The mixture A₂B₂C in a three-dimensional trap, with Gaussian forces

Two bosons A of mass 6, two bosons B of mass 2 and one particle C of mass 3 move in ℝ³, each with p²/2m + ½mx² (ħ = ω = 1). A pair at distance r has V = 0 for AA, V = 2 exp(−r²/4) for AB, V = −8 exp(−r²/4) for AC, V = 0 for BB and V = 2 exp(−r²/4) for BC. E is the ground-state energy.

Bounds, including those on the pairs' levels, are rounded outwards (lower ones down, upper ones up). The gap and percentages come from the printed numbers.

The total mass is 12 + 4 + 3 = 19. Post's identity makes H − 3/2 a sum of pair terms ½wp² + ½kr² + V, with k = mm′/19 and w = (m + m′)²/(19mm′). Bazley's projection certifies their levels.
pair | number | k | w | √(wk) | first order | level ≥
AA | 1 | 36/19 | 4/19 | 0.63158 | 0.9474 + 0 | 0.9473
AB | 4 | 12/19 | 16/57 | 0.42105 | 0.6316 + 1.5871 | 2.0759
AC | 2 | 18/19 | 9/38 | 0.47368 | 0.7105 − 6.7044 | −6.4210
BB | 1 | 4/19 | 4/19 | 0.2105 | 0.3158 + 0 | 0.3157
BC | 2 | 6/19 | 25/114 | 0.26316 | 0.3947 + 1.5057 | 1.5503
So E ≥ 1.5 + 0.9473 + 4 × 2.0759 − 2 × 6.4210 + 0.3157 + 2 × 1.5503 = 1.3252.

The internal kinetic energy of A₂ and B₂ can be reshared, since any normalized mix of pᵢ − P/N, pⱼ − P′/N′ and two species' relative momentum is conjugate to r, with P and P′ their total momenta. A share s from N bosons of total mass M gives like pairs w = 4s/M, and n unlike pairs √w = Σ√(s(N − 1)²/Mn) + √((M + M′)²/19MM′n). A gives 0.452 (was 12/19) to AA, 0.03 (was 4/19) to AB and 0.518 (was 3/19) to AC; B gives 0.34 (was 12/19) to AB, 0.567 (was 4/19) to BB and 0.093 (was 3/19) to BC (0.46 s to optimize).
pair | w, rounded down | √(wk) | first order | level ≥
AA | 0.452 × 1/3 ≥ 0.15066 | 0.53429 | 0.8014 + 0 | 0.8014
AB | [√(0.03 × 1/48) + √(0.34 × 1/16) + √(4/57)]² ≥ 0.18981 | 0.34624 | 0.5194 + 1.6495 | 2.0231
AC | [√(0.518 × 1/24) + √(25/152)]² ≥ 0.30521 | 0.5377 | 0.8066 − 6.5561 | −6.2144
BB | 0.567 × 1 ≥ 0.56700 | 0.345497 | 0.5182 + 0 | 0.5182
BC | [√(0.093 × 1/8) + √(49/456)]² ≥ 0.18976 | 0.2448 | 0.3672 + 1.5333 | 1.5373
Now E ≥ 1.5 + 0.8014 + 4 × 2.0231 − 2 × 6.2144 + 0.5182 + 2 × 1.5373 = 1.5578.

From above take exp(−½Σar²), with a = 2.2 for AA, 0.26 for AB, 2.2 for AC, 0.28 for BB and 0.036 for BC. A pair has ⟨r²⟩ = (3/2)R and ⟨exp(−r²/4)⟩ = (1 + R/4)^(−3/2), where R is its resistance in a network of conductances a. Modes within A have stiffness 2 × 2.2 + 2 × 0.26 + 1 × 2.2 = 7.12 and within B have stiffness 2 × 0.26 + 2 × 0.28 + 1 × 0.036 = 1.116. Energies are rounded up.
pair | R | (3/4)a(1/m + 1/m′) | (3/4)kR | ⟨V⟩ | all such pairs
AA | 2/7.12 ≈ 0.2809 | 0.5500 | 0.3992 | 0 | 0.9492
AB | (1/2)/7.12 + (1/2)/1.116 + 1/1.1108 ≈ 1.4185 | 0.1300 | 0.6720 | 1.2686 | 8.2824
AC | (1/2)/7.12 + 1/4.4673 ≈ 0.29407 | 0.8250 | 0.2090 | −7.1924 | −12.3168
BB | 2/1.116 ≈ 1.792 | 0.2100 | 0.2830 | 0 | 0.4930
BC | (1/2)/1.116 + 1/0.913176 ≈ 1.54311 | 0.0225 | 0.3655 | 1.2260 | 3.2280
With the centre of mass, E ≤ 2.1358.

So 1.5578 ≤ E ≤ 2.1358. The gap 0.5780 is 2.6% of the trial state's Σ|⟨V⟩| = 21.9, and resharing closed 29% of Post's. Gaussians of the unrounded widths overshoot the reshared levels by totals of 0.0001 for AA, 0.0714 for AB, 0.0188 for AC, 0.0021 for BB and 0.2929 for BC, leaving 0.1927 for the trial state's extra kinetic energy and rounding. Attraction wins, as E is below the free 7.5. Without the trap this state has internal energy −3.883 or less, so some of the atoms bind by themselves.

Changing only AB gives:
V for AB | A's share to AB | Post | reshared | upper
−2 exp(−r²/4) | 0.253 | −11.074 | −10.887 | −9.934
exp(−r²/4) | 0.074 | −1.392 | −1.231 | −0.559
4 exp(−r²/4) | 0.034 | 5.127 | 5.360 | 6.607